Three-spin clusters in a Heisenberg magnet on a tetrahedron

Site i has spin sᵢ and spin vector Sᵢ (ħ = 1). Enclose the lowest eigenvalue E₀ of
  (a) H = 5S₁·S₂ + 4S₁·S₃ + 2S₁·S₄ + 2S₂·S₃ + 5S₂·S₄ + 4S₃·S₄, with all spins 1/2
  (b) H = S₁·S₂ + 2S₁·S₃ + S₁·S₄ + S₂·S₃ + 2S₂·S₄ + S₃·S₄, with all spins 1/2
  (c) H = S₁·S₂ + 3S₁·S₃ + S₁·S₄ + 2S₂·S₃ + 2S₂·S₄ + 2S₃·S₄, with all spins 1/2
  (d) H = 3S₁·S₂ + 3S₁·S₃ + 3S₁·S₄ + 4S₂·S₃ + 4S₂·S₄ + 4S₃·S₄, with all spins 1/2

(a) Giving each term its own lowest eigenvalue, E₀ ≥ −33/2. On the doublets of three spins ½, the swaps 2Sᵢ·Sⱼ + ½ act as reflections in mirrors 60° apart. So a cluster with couplings u, v, w has the levels −(u + v + w)/4 ± R/2, with R² = u² + v² + w² − uv − uw − vw, and a quartet at (u + v + w)/4. Split H into these parts:
  2S₁·S₂ + 2S₁·S₃ has R² = 4 + 4 − 4 = 4, minimum −2
  3S₁·S₂ + 2S₁·S₄ + 3S₂·S₄ has R² = 9 + 4 + 9 − 6 − 9 − 6 = 1, minimum −5/2
  2S₁·S₃ + 2S₃·S₄ has R² = 4, minimum −2
  2S₂·S₃ + 2S₂·S₄ + 2S₃·S₄ has R² = 4 + 4 + 4 − 4 − 4 − 4 = 0, minimum −3/2
The shared terms add up: 2 + 3 = 5 for S₁·S₂; 2 + 2 = 4 for S₁·S₃, S₃·S₄; 3 + 2 = 5 for S₂·S₄. So E₀ ≥ −8.

For an upper bound, take the state with
  S₂ + S₃ (spin 1) and S₁ + S₄ (spin 1) coupled to spin 0, with scalar product −2
In a group of sites at its largest spin p, Sᵢ acts as sᵢ/p times the group's spin, and an inner bond gives sᵢsⱼ. This gives ⟨H⟩ = 5·(−1/2) + 4·(−1/2) + 2·(1/4) + 2·(1/4) + 5·(−1/2) + 4·(−1/2) = −8. The bounds meet, so E₀ = −8.

(b) Term by term, E₀ ≥ −6. Split H into these parts:
  2S₁·S₃ ≥ −3/2
  S₁·S₂ + S₁·S₄ + S₂·S₄ has R² = 1 + 1 + 1 − 1 − 1 − 1 = 0, minimum −3/4
  S₂·S₃ + S₂·S₄ + S₃·S₄ has R² = 0, minimum −3/4
Here 1 + 1 = 2 for S₂·S₄. So E₀ ≥ −3.

For an upper bound, take the state with
  the singlets S₁·S₃ = S₂·S₄ = −3/4
A bond between separate factors of the state gives ⟨Sᵢᶻ⟩⟨Sⱼᶻ⟩. This gives ⟨H⟩ = 2·(−3/4) + 2·(−3/4) = −3. The bounds meet, so E₀ = −3.

(c) Term by term, E₀ ≥ −33/4. Split H into these parts:
  2S₁·S₃ ≥ −3/2
  (1/2)S₁·S₂ + (1/2)S₁·S₃ + (1/2)S₂·S₃ has R² = 1/4 + 1/4 + 1/4 − 1/4 − 1/4 − 1/4 = 0, minimum −3/8
  (1/2)S₁·S₂ + (1/2)S₁·S₄ + (1/2)S₂·S₄ has R² = 0, minimum −3/8
  (1/2)S₁·S₃ + (1/2)S₁·S₄ + (1/2)S₃·S₄ has R² = 0, minimum −3/8
  (3/2)S₂·S₃ + (3/2)S₂·S₄ + (3/2)S₃·S₄ has R² = 9/4 + 9/4 + 9/4 − 9/4 − 9/4 − 9/4 = 0, minimum −9/8
Here 2 + 1/2 + 1/2 = 3 for S₁·S₃; 1/2 + 1/2 = 1 for S₁·S₂, S₁·S₄; 1/2 + 3/2 = 2 for S₂·S₃, S₂·S₄, S₃·S₄. So E₀ ≥ −15/4 = −3.75.

For an upper bound, take the state with
  the singlets S₁·S₃ = S₂·S₄ = −3/4
This gives ⟨H⟩ = 3·(−3/4) + 2·(−3/4) = −15/4 = −3.75. The bounds meet, so E₀ = −15/4 = −3.75.

(d) Term by term, E₀ ≥ −63/4. Split H into these parts:
  (3/2)S₁·S₂ + (3/2)S₁·S₃ + (3/2)S₂·S₃ has R² = 0, minimum −9/8
  (3/2)S₁·S₂ + (3/2)S₁·S₄ + (3/2)S₂·S₄ has R² = 0, minimum −9/8
  (3/2)S₁·S₃ + (3/2)S₁·S₄ + (3/2)S₃·S₄ has R² = 0, minimum −9/8
  (5/2)S₂·S₃ + (5/2)S₂·S₄ + (5/2)S₃·S₄ has R² = 25/4 + 25/4 + 25/4 − 25/4 − 25/4 − 25/4 = 0, minimum −15/8
Here 3/2 + 3/2 = 3 for S₁·S₂, S₁·S₃, S₁·S₄; 3/2 + 5/2 = 4 for S₂·S₃, S₂·S₄, S₃·S₄. So E₀ ≥ −21/4 = −5.25.

For an upper bound, take the state with
  the singlets S₁·S₂ = S₃·S₄ = −3/4
This gives ⟨H⟩ = 3·(−3/4) + 4·(−3/4) = −21/4 = −5.25. The bounds meet, so E₀ = −21/4 = −5.25.